Electron capture from hydrogen (n = 2) into O⁷⁺ (n = 11)

An electron in ℝ³ has H = −½Δ − 8/r_A − 1/r_B in atomic units, with A and B fixed R apart. In ξ = (r_A+r_B)/R and η = (r_B−r_A)/R, the level 12oσ of OH⁸⁺ has axial angular momentum m = 0, no node in ξ and 11 nodes in η, and 13qσ has one more in η (the names are those of the united atom). How close do their energies E come for 40 ≤ R ≤ 60?

Bounds are rounded outwards (lower ones down, upper ones up). Percentages and the tables' bounds on the gap come from the printed numbers.

A's n = 11 parabolic state with n₁ = 0, n₂ = 10 has E ≈ −32/121 − 1/R − 165/(8R²) − 1815/(4R³), and B's n = 2 state with n₂ = 1 has E ≈ −1/8 − 8/R − 24/R² − 48/R³. To order 1/R these uncertified curves meet at 7/(135/968) = 50.2, and with all their terms at 49.5. Their combinations have 10 + 1 = 11 or 12 nodes in η.

With E = −2p²/R², 2r_Ar_B(H−E) is the sum of X = −∂(ξ²−1)∂ + p²(ξ²−1) − 9Rξ on ξ > 1 and Y = −∂(1−η²)∂ + p²(1−η²) − 7Rη on |η| < 1. Both levels use X's lowest eigenvalue α, with Y's twelfth or 13th β. Those never coincide, so 12oσ and 13qσ can't cross. As α + β grows with p and vanishes at a level, the level is above a trial energy exactly when α + β > 0 there. On Laguerre and Legendre series, X and Y are diagonal plus a sum of squares. Dropping the squares beyond a cut gives exact floors under α and β, and zeroing the coefficients beyond it gives ceilings.
At R = 48.6 and p = 18.9, 12oσ has α ≤ −412.1 and β ≤ 411.9, so α + β ≤ −0.2, and 13qσ has α ≥ −412.2 and β ≥ 413.0, so α + β ≥ 0.8. In Y, 357.2(1−η²) − 340.2η crests at η = −0.48 with the value 438.2, 26.3 above 12oσ's β ≈ 411.9, so the electron has to tunnel from B to A.

At 48.6, cuts at N Laguerre and L Legendre terms give:
N | L | 12oσ | 13qσ | apart by at least | time
2 | 20 | [−1.13, −0.28] | [−0.77, −0.25] | overlap | 20 ms
3 | 23 | [−0.652, −0.301] | [−0.502, −0.275] | overlap | 20 ms
3 | 26 | [−0.360, −0.301] | [−0.308, −0.292] | overlap | 20 ms
3 | 29 | [−0.3067, −0.3024] | [−0.3022, −0.3002] | 0.0002 | 20 ms
3 | 32 | [−0.30328, −0.30289] | [−0.30145, −0.30099] | 0.00144 | 20 ms
4 | 35 | [−0.30293, −0.30291] | [−0.30102, −0.30101] | 0.00189 | 20 ms

From 40 to 60 the two trade places. The last column has each one's probability (uncertified) of being on B's side of the crest in Y's potential.
R | 12oσ | 13qσ | gap ≤ | on B
40 | [−0.345, −0.344] | [−0.319, −0.318] | 0.027 | 0.88, 0.15
47 | [−0.3089, −0.3088] | [−0.3043, −0.3042] | 0.0047 | 0.87, 0.13
48 | [−0.3049, −0.3048] | [−0.3025, −0.3024] | 0.0025 | 0.71, 0.28
48.6 | [−0.302918, −0.302917] | [−0.301017, −0.301016] | 0.00191 | 0.40, 0.60
49.3 | [−0.3014, −0.3013] | [−0.2988, −0.2987] | 0.0027 | 0.10, 0.90
50 | [−0.3003, −0.3002] | [−0.2963, −0.2962] | 0.0041 | 0.03, 0.97
60 | [−0.291, −0.290] | [−0.266, −0.265] | 0.026 | <0.01, >0.99

A table says nothing between its rows, but the product RE falls as R grows, by the virial theorem. So on a stretch [x, y] the gap is at least (y × 13qσ's floor at y − x × 12oσ's ceiling at x)/y. For instance,
on [55.5, 60], (55.5×0.293 − 60×0.266)/60 ≥ 0.00502;
on [52.8, 55.5], (52.8×0.296 − 55.5×0.279)/55.5 ≥ 0.00260;
on [51.2, 52.8], (51.2×0.2985 − 52.8×0.2866)/52.8 ≥ 0.00285;
on [48.76, 48.98], (48.76×0.3024 − 48.98×0.2999)/48.98 ≥ 0.00114;
on [48.56, 48.76], (48.56×0.30303 − 48.76×0.30057)/48.76 ≥ 0.00121;
on [48.35, 48.56], (48.35×0.30367 − 48.56×0.30113)/48.56 ≥ 0.00122;
on [43.7, 45.9], (43.7×0.3243 − 45.9×0.3063)/45.9 ≥ 0.00245;
on [40, 43.7], (40×0.344 − 43.7×0.311)/43.7 ≥ 0.00387.
16 stretches prove a gap of at least 0.00100, 34 stretches (0.8 s) prove 0.00175, and 68 stretches (2.0 s) prove 0.00187. So the least gap is in [0.00187, 0.00191], which fixes it to 2.1%; its top end is 1.5% of hydrogen's n = 2 binding energy.

The slopes of the two series differ by 7/R² + 6.75/R³ − 1217/R⁴ = 0.00280 at R = 48.6. With that, Landau–Zener theory (no bound) gives even odds of capture in one passage at the radial speed π(0.00191)²/(2 ln 2 × 0.00280) = 0.0030.